16 s and d bosons between the U(5) and O(6) limits: the lowest L = 2 level

In the interacting boson model of a nucleus, 16 bosons occupy one s and five d states. With n_d the number of d bosons, d̃_m = (−1)^m d_(−m) and T_k = [d† × d̃] coupled to rank k,
H = 80 n_d − Q·Q − n_d², Q = d†s + s†d̃,
in units of the quadrupole strength. Bound E, the lowest energy with angular momentum L = 2.

After allowing for any numerical error, bounds are rounded outwards (lower ones down, upper ones up), and gaps come from the printed numbers. In the pair matrices, diagonal elements are rounded down, and the others away from zero.

Q is a generator of O(6), and Q·Q = σ(σ + 4) − τ(τ + 3) in the labels of O(6) and O(5). So at L = 2, H = f − σ(σ + 4), with f = 80 n_d − n_d² + τ(τ + 3), and E is at least the sum of the parts' minima. This L allows τ = 1, 2, 4, 5, 7, … with n_d = τ, τ + 2, …, and f is least at n_d = 1, τ = 1. With σ ≤ 16, E ≥ 83 − 320 ≥ −237.00. The two parts both conserve τ, and together are tridiagonal in n_d, since σ(σ + 4) = 16·20 − P†P with P = d̃·d̃ − s². At τ = 1 the diagonal is (−27, 85, 205, 333, 469, 613, 765, 925) and the off-diagonal −(√2940, √5616, √7260, √7488, √6300, √4080, √1596), with no eigenvalue below −52.76. Next, τ = 2 has none below 0.69, τ = 4 none below 117.64 and τ = 5 none below 180.52, nor do the remaining τ. So E ≥ −52.76, which is sharp up to rounding, as these matrices are all of H.

H is also a sum over 120 pairs, once one-body terms are shared among 15 partners. On the pair states (s², d²) of spin 0, (sd, d²) of spin 2 and d² of spin 4, the pair Hamiltonian, rounded so that its lowest eigenvalues can only fall, is [−0.6667, −4.4722; −4.4722, 8.4], [2.8666, 0; 0, 8.4] and 8.4, with lowest eigenvalues ≥ −2.5014, 2.8666 and 8.4. So E ≥ 120·(−2.5014) ≥ −300.17. Fixing ⟨L·L⟩ = 6 gives −179.34. That optimum is no state, since its unrounded moments give ⟨|d†s − s†d̃|²⟩ ≈ −119 and ⟨T₃·T₃⟩ ≈ −8.8.

Squares of one-body operators can't be negative, so they can be subtracted from H first, as can any multiple of L·L − 6, which vanishes in this sector. The best choice, rounded, is O₁†·O₁ + 1.009 (L·L − 6), with O₁ = −0.47 d†s + 1.68 s†d̃. The pair matrices become [−0.7635, −0.941; −0.941, 19.3749], [−0.7916, 0; 0, 13.3209] and −0.8051, with lowest eigenvalues ≥ −0.8074, −0.7916 and −0.8051. So E ≥ 120·(−0.8074) ≥ −96.89. Unrounded, the bound is −96.79. Reoptimized, it falls to −138.83 without the squares of rank 2, while any other one kind can be left out to these digits.

The lowest L = 2 states of the three symmetry limits, and diagonalization (885 states), give upper bounds. The relaxations' moments are uncertified.
source | bound on E | ⟨n_d⟩ | ⟨n_d²⟩ | ⟨Q·Q⟩
U(5) vibrator | ≤ −26.99 | 1.00 | 1.00 | 106.00
O(6) γ-soft rotor | ≤ 202.31 | 7.18 | 55.82 | 316.00
SU(3) rotor | ≤ 449.52 | 10.35 | 110.98 | 267.89
diagonalization | ≤ −52.75 | 1.44 | 2.92 | 164.91
with squares (20 ms) | ≥ −96.79 | 0.53 | 2.44 | 136.42
pairs and L·L (20 ms) | ≥ −179.34 | 1.39 | 22.23 | 268.25
So −52.76 ≤ E ≤ −52.75, with the lower bound from the tridiagonal matrices. Relative to the quadrupole energy 164.91, the gaps are 112% for the separate Casimirs, 77% for pairs with ⟨L·L⟩ fixed and 27% with squares. Those last two fix only the mean of L·L, and mixing 1/176 of the true L = 32 level into the L = 0 one meets that at the energy (1/176)·1008.00 + (175/176)·(−102.27) ≈ −95.96, which no positivity condition could exclude.

Two lower bounds and the upper bound, for even L up to 8:
L | tridiagonal | with squares | E ≤
0 | −102.28 | −102.51 | −102.27
2 | −52.76 | −96.79 | −52.75
4 | 0.69 | −82.66 | 0.70
6 | 57.61 | −60.47 | 57.62
8 | 117.64 | −30.20 | 117.65
E(2) − E(0) lies between 49.51 and 49.53, and the ratio [E(4) − E(0)]/[E(2) − E(0)] between 2.07 and 2.08, which excludes a harmonic vibrator's 2 and a rigid rotor's 10/3.